Borromean windows of AABB and its parts, in hollow wells

Particles move in the three-dimensional continuum at zero total momentum, with H = Σkᵢpᵢ² + gΣxᵢⱼ v(rᵢⱼ), p = −i∇ and v(r) = −r² exp(−r). Here k = ħ²/2m is 1/2 for A and 1 for B, and x is 0.67 for AA, 1 for AB and 1.1 for BB. Like particles are bosons. For AAB, ABB and AABB, numbered as written, bound the critical g above which H has negative spectrum. Which can be bound while none of their parts is?

Bounds are rounded outwards (lower ones down, upper ones up), which can only narrow a proved window. The table's ratios come from the printed bounds, and are also rounded outwards.

Counting nodes at zero energy shows that p² + gv first binds at g₀ ∈ [0.21685, 0.21686]. So a pair binds at g₀(kᵢ + kⱼ)/x, which is in [0.3236, 0.3237] for AA, [0.3252, 0.3253] for AB and [0.3942, 0.3943] for BB.
If the kinetic energy T is at least Σaᵢⱼpᵢⱼ², with each pᵢⱼ conjugate to rᵢⱼ, then H ≥ 0 for g ≤ g₀ min(a/x). The naive shares (kᵢ + kⱼ)/(number of bodies − 1) drop each pair's overall motion, and Hall and Post's (kᵢ + kⱼ)(mᵢ + mⱼ)/Σm do not. Better still, take a simplex with squared edges Dᵢⱼ, put (Dⱼₗ − Dᵢₗ)/2Dᵢⱼ of each spectator's pₗ into pᵢⱼ, match T whenever pᵢ = −pⱼ and the rest vanish, and tune D until a is nearly proportional to x. Shares and their equations are exact rationals, used unrounded, and decimals of a/x are rounded down. In the other direction, a trial state has negative energy above g = ⟨T⟩/⟨−Σxv⟩.

AAB. For AA and AB, the naive a/x = (0.7462, 3/4) gives 0.1618, and Hall and Post's (1.194, 9/10) gives 0.1951. Edges D₁₂ = 14 and D₁₃ = 17 give p₁₂ = (p₁ − p₂)/2 and p₁₃ = (p₁ − p₃)/2 + (3/34)p₂. Matching needs
a₁₂ + (98/289) a₁₃ = 1
(1/4) a₁₂ + (389/289) a₁₃ = 3/2
so T = (484/729) p₁₂² + (1445/1458) (p₁₃² + p₂₃²). Now a/x ≥ (0.9909, 0.9910), and nothing binds up to 0.2148. A Gaussian with ⟨r²⟩ ≈ (49.9, 58.8) has ⟨T⟩ ≤ 0.1059 and ⟨Σxv⟩ ≤ −0.3382, so its energy is negative from g = 0.3132.

ABB. For AB and BB, the naive a/x = (3/4, 10/11) gives 0.1626, and Hall and Post's (9/8, 10/11) gives 0.1971. Edges D₁₂ = 24 and D₂₃ = 30 give p₁₂ = (p₁ − p₂)/2 + (1/8)p₃ and p₂₃ = (p₂ − p₃)/2. Matching needs
(73/64) a₁₂ + (1/4) a₂₃ = 3/2
(25/32) a₁₂ + a₂₃ = 2
so T = (128/121) (p₁₂² + p₁₃²) + (142/121) p₂₃². Now a/x ≥ (1.057, 1.066), and nothing binds up to 0.2292. A Gaussian with ⟨r²⟩ ≈ (52.7, 64.7) has ⟨T⟩ ≤ 0.1312 and ⟨Σxv⟩ ≤ −0.3914, so its energy is negative from g = 0.3353.

AABB. For AA, AB and BB, the naive a/x = (0.4975, 1/2, 20/33) gives 0.1078, and Hall and Post's (0.9950, 3/4, 20/33) gives 0.1314. Edges D₁₂ = 35, D₁₃ = 44 and D₃₄ = 54 give p₁₂ = (p₁ − p₂)/2, p₁₃ = (p₁ − p₃)/2 + (9/88)p₂ + (5/44)p₄ and p₃₄ = (p₃ − p₄)/2. Matching needs
a₁₂ + 0.6327 a₁₃ ≈ 1
(1/4) a₁₂ + 1.5121 a₁₃ + (1/4) a₃₄ ≈ 1.5
1.5062 a₁₃ + a₃₄ ≈ 2
so T ≈ 0.5145 p₁₂² + 0.7673 (p₁₃² + p₁₄² + p₂₃² + p₂₄²) + 0.8442 p₃₄². Now a/x ≥ (0.7678, 0.7673, 0.7674), and nothing binds up to 0.1663. A Gaussian with ⟨r²⟩ ≈ (46.2, 56.1, 67.4) has ⟨T⟩ ≤ 0.1765 and ⟨Σxv⟩ ≤ −0.7276, so its energy is negative from g = 0.2426.

Sums of correlated Gaussians (their number and time in brackets) give upper bounds. The last column is the critical g relative to the g at which one of the cluster's pairs first binds, so it is at most 1.
cluster | critical g ≥ | ≤, small basis | ≤, large basis | ratio
AAB | 0.2148 | 0.2575 (8, 0.2 s) | 0.2562 (32, 1.4 s) | [0.663, 0.792]
ABB | 0.2292 | 0.2749 (8, 0.2 s) | 0.2736 (32, 1.4 s) | [0.704, 0.842]
AABB | 0.1663 | 0.2109 (10, 0.6 s) | 0.2101 (48, 13 s) | [0.513, 0.650]
AAB is bound with no bound part for 0.2562 < g ≤ 0.3236. ABB is bound with no bound part for 0.2736 < g ≤ 0.3252. AABB is bound with no bound part for 0.2101 < g ≤ 0.2148.